Completing the square for H₈⁷⁺ as a square antiprism

Nuclei 1–4 (charge 1) are at height z = 0.6, 0.7 from the z axis, at azimuths 0°, 90°, 180° and 270°; nuclei 5–8 (charge 1) are at height z = −0.6, 0.7 from the z axis, at azimuths 45°, 135°, 225° and 315°. They are held fixed. An electron in ℝ³, at distances r₁, …, r₈ from them, has H = −½Δ − 1/r₁ − … − 1/r₈ in atomic units. We bound its ground energy E from below by an inequality that holds point by point.

Bounds are rounded outwards (lower ones down, upper ones up). Gaps, and the percentages of them closed, come from the printed numbers.

For any real vector field F, ‖∇ψ + Fψ‖² ≥ 0 shows that E is at least the infimum of W = V + ½div F − ½|F|², V being H's potential. With unit vectors uᵢ pointing away from the nuclei, div uᵢ = 2/rᵢ. So F = u₁ + u₂ + u₃ + u₄ + u₅ + u₆ + u₇ + u₈ cancels V exactly, but reaches |F| = 8 far away and proves only E ≥ −32.

The point group D₄d makes all 8 sites equivalent. The distances are
site | to 1 | to 2 | to 3 | to 4 | to 5 | to 6 | to 7 | to 8
1 | 0 | 0.990 | 1.4 | 0.990 | 1.31 | 1.76 | 1.76 | 1.31

Keep those cusps but let F = Σ fᵢuᵢ weaken with tᵢ = rᵢ/(rᵢ + 1). Then V + ½div F = Σ [(fᵢ − Zᵢ)/rᵢ + ½uᵢ·∇fᵢ], Zᵢ being the charges. Tuning the coefficients, and then searching among round ones nearby, gives
f₁ = 1 − 1.7t₁ − 3.4t₁² + 1.6t₁(t₂+t₄) + 0.2t₁t₃ + 1.2t₁(t₅+t₈) − 0.7t₁(t₆+t₇),
and the others by symmetry. Far away every t is 1, so Σ fᵢ = 8×0.3 = 2.4 and W = −2.88. At some nearer points, in floating point, with W from the two rounded columns before it:
point | all tᵢ | all fᵢ | V + ½div F | ½F² | W
centroid | 0.48 0.48 0.48 0.48 0.48 0.48 0.48 0.48 | 0.41 0.41 0.41 0.41 0.41 0.41 0.41 0.41 | −6.894 | 0.000 | −6.894
midway 1–2 | 0.33 0.33 0.53 0.53 0.55 0.60 0.63 0.60 | 0.72 0.72 0.27 0.27 0.19 0.23 0.36 0.23 | −6.026 | 0.703 | −6.729
midway 1–5 | 0.40 0.49 0.59 0.56 0.40 0.56 0.59 0.49 | 0.61 0.37 0.29 0.28 0.61 0.28 0.29 0.37 | −6.145 | 0.738 | −6.883
midway 1–3 | 0.41 0.41 0.41 0.41 0.58 0.58 0.58 0.58 | 0.54 0.54 0.54 0.54 0.25 0.25 0.25 0.25 | −6.486 | 0.376 | −6.862
midway 1–6 | 0.47 0.43 0.51 0.53 0.43 0.47 0.53 0.51 | 0.43 0.51 0.36 0.34 0.51 0.43 0.34 0.36 | −6.792 | 0.093 | −6.885
At a nucleus W stays finite, but can depend on the direction of approach: −5.99 ± 0.64 at 1. The lowest value that a search finds is −6.923, at the distances 0.17, 1.1, 1.6, 1.1, 1.4, 1.9, 1.9, 1.4 from the nuclei. Points prove nothing between them, so interval arithmetic covers space, up to symmetry, with about 40000 boxes, and proves W ≥ −6.93 in all of them and beyond. Hence E ≥ −6.93.

W is concave in the coefficients, so tuning them is a convex problem. The proved floors below come from unrounded coefficients, tuned with a penalty on their size and a margin far away to spare boxes; the last column is the optimum without those, on sample points and uncertified. If ten million boxes give no proof, the penalty is raised, and the table counts only the last try. Gaps are measured from the top of −6.70195 ≤ E ≤ −6.70103, which 19 Sturmian shells give in 4.5 s.
terms in fᵢ | coefficients | E ≥ | gap/(−E) | boxes | time | optimum
tᵢ | 1 | −9.18 | 37% | 1000 | 0.5 s | −9.15
up to tᵢ² | 2 | −9.05 | 35% | 1000 | 0.2 s | −8.96
up to tᵢ⁴ | 4 | −7.3 | 8.9% | 20000 | 0.4 s | −7.29
up to tᵢ², tᵢtⱼ | 6 | −6.88 | 2.7% | 80000 | 1.8 s | −6.87
up to tᵢ³, tᵢtⱼ | 7 | −6.771 | 1.0% | 800000 | 13 s | −6.770
up to tᵢ⁴, tᵢtⱼ, tᵢ²tⱼ, tᵢtⱼ² | 16 | −6.722 | 0.31% | 4000000 | 54 s | −6.720

From the optimum −8.96, two more powers of tᵢ close 74% of the gap, and the products tᵢtⱼ instead close 93%. In the second row, 96% of the optimum's Lagrange multipliers sit within 0.05 of {1–8}, where W swings over −7.76 ± 1.21 with the direction. With the products that swing is ± 0.59. Leaving out one product and its symmetric partners lowers the optimum −6.87 to −6.96 for t₁t₅ (1.31 apart) and −6.93 for t₁t₂ (0.990 apart), but widens the fourth row's optimal gap by under a fifth for t₁t₃ (1.4 apart) or t₁t₆ (1.76 apart).